7 repelling beads joined by 10 springs

Classical beads a to g move in three dimensions. Each of the springs ab, ae, bc, bd, be, cd, cg, de, ef, fg has the energy r²/2, and each of the 21 pairs of beads adds −ln r, r being their distance. Springs can cross. Enclose the lowest energy E₀.

Bounds are rounded outwards (lower ones down, upper ones up), the best c down, and energies in other dimensions up. Gaps come from the printed bounds.

For any w > 0, −ln r ≥ m(w) − wr²/2 with m = (1 + ln w)/2, and equality at w = 1/r². Giving each pair a weight w leaves Σ m(w) plus a quadratic form in the positions, with the matrix Ω = L − L(w), where L is the springs' graph Laplacian and L(w) that of the weights. So Ω ⪰ 0 proves E₀ ≥ Σ m(w).

Equal weights. The degrees are 2, 4, 3, 3, 4, 2, 2, and det(λ − L) = λ(λ² − 8λ + 14)(λ⁴ − 12λ³ + 49λ² − 78λ + 41). Its lowest nonzero root, 1.0979, must cover the eigenvalue 7w of L(w), so w = 0.1568 (rounded down) and E₀ ≥ −8.96.

Paths. There are 10, 10, 1 pairs at graph distances D = 1, 2, 3. Try w = c/D². By Cauchy–Schwarz a pair's r² is at most D times the sum of r² along a shortest path, so it loads each spring there by c/D, shared equally among such paths. The loads, divided by c, are
ef: 1 + 4/2 + (1/2)/3 = 3.1667
cg: 1 + 3/2 + (1/2)/3 = 2.6667
bc: 1 + (5/2)/2 + (1/2)/3 = 2.4167
fg: 1 + 2/2 + (1/2)/3 = 2.1667
de: 1 + 2/2 = 2
ab ae: 1 + (3/2)/2 + (1/2)/3 = 1.9167
be cd: 1 + (3/2)/2 = 1.75
bd: 1 + (1/2)/2 = 1.25
Loads up to 1 keep Ω ⪰ 0, so c ≈ 0.3158. The unrounded c gives m ≈ −0.0763, −0.7695, −1.1750 and E₀ ≥ −9.64. Testing Ω directly allows c = 0.4548, for −5.81.

Free weights. E is convex in the Gram matrix of the beads, so its minimum in 6 dimensions is easy to find, and its unrounded distances give the best w, here rounded down.
pairs | D | r | w | m
ab | 1 | 1.367 | 0.535 | 0.1873
ae | 1 | 1.419 | 0.496 | 0.1494
bc | 1 | 1.720 | 0.337 | −0.0438
bd | 1 | 0.959 | 1.08 | 0.5385
be | 1 | 1.077 | 0.862 | 0.4257
cd | 1 | 1.184 | 0.713 | 0.3309
cg | 1 | 1.683 | 0.352 | −0.0221
de | 1 | 1.472 | 0.461 | 0.1128
ef | 1 | 1.932 | 0.268 | −0.1584
fg | 1 | 1.396 | 0.513 | 0.1663
ac | 2 | 3.012 | 0.11 | −0.6036
ad | 2 | 2.197 | 0.207 | −0.2875
af | 2 | 3.284 | 0.0927 | −0.6892
bf | 2 | 2.728 | 0.134 | −0.5050
bg | 2 | 3.045 | 0.107 | −0.6175
ce | 2 | 1.952 | 0.262 | −0.1697
cf | 2 | 2.184 | 0.209 | −0.2827
df | 2 | 2.648 | 0.142 | −0.4760
dg | 2 | 2.660 | 0.141 | −0.4795
eg | 2 | 2.688 | 0.138 | −0.4903
ag | 3 | 4.040 | 0.0612 | −0.8968
Ω has the diagonal 0.498, 0.945, 1.017, 0.256, 1.513, 0.641, 0.688, and exact elimination finds only the positive pivots 0.498, 0.511, 0.378, 0.02, 0.007, 0.005. So E₀ ≥ −3.812. Weights of 14 digits (<0.01 s) give −3.787985, and with the best of 150 descents in 3D,
−3.787985 ≤ E₀ ≤ −3.787984.

Relative to the spring energy, which the virial theorem fixes at 10.5, the gap is 49% with equal weights, 56% with paths, 19% with the best c and under 0.0001% with free weights. The relaxed optimum spans 3 dimensions (numerically), with Σx² = 11.5, 3.75, 0.283 along its principal axes. The best energies found in 1D (−1.6976) and in 2D (−3.7630) obey the same bound.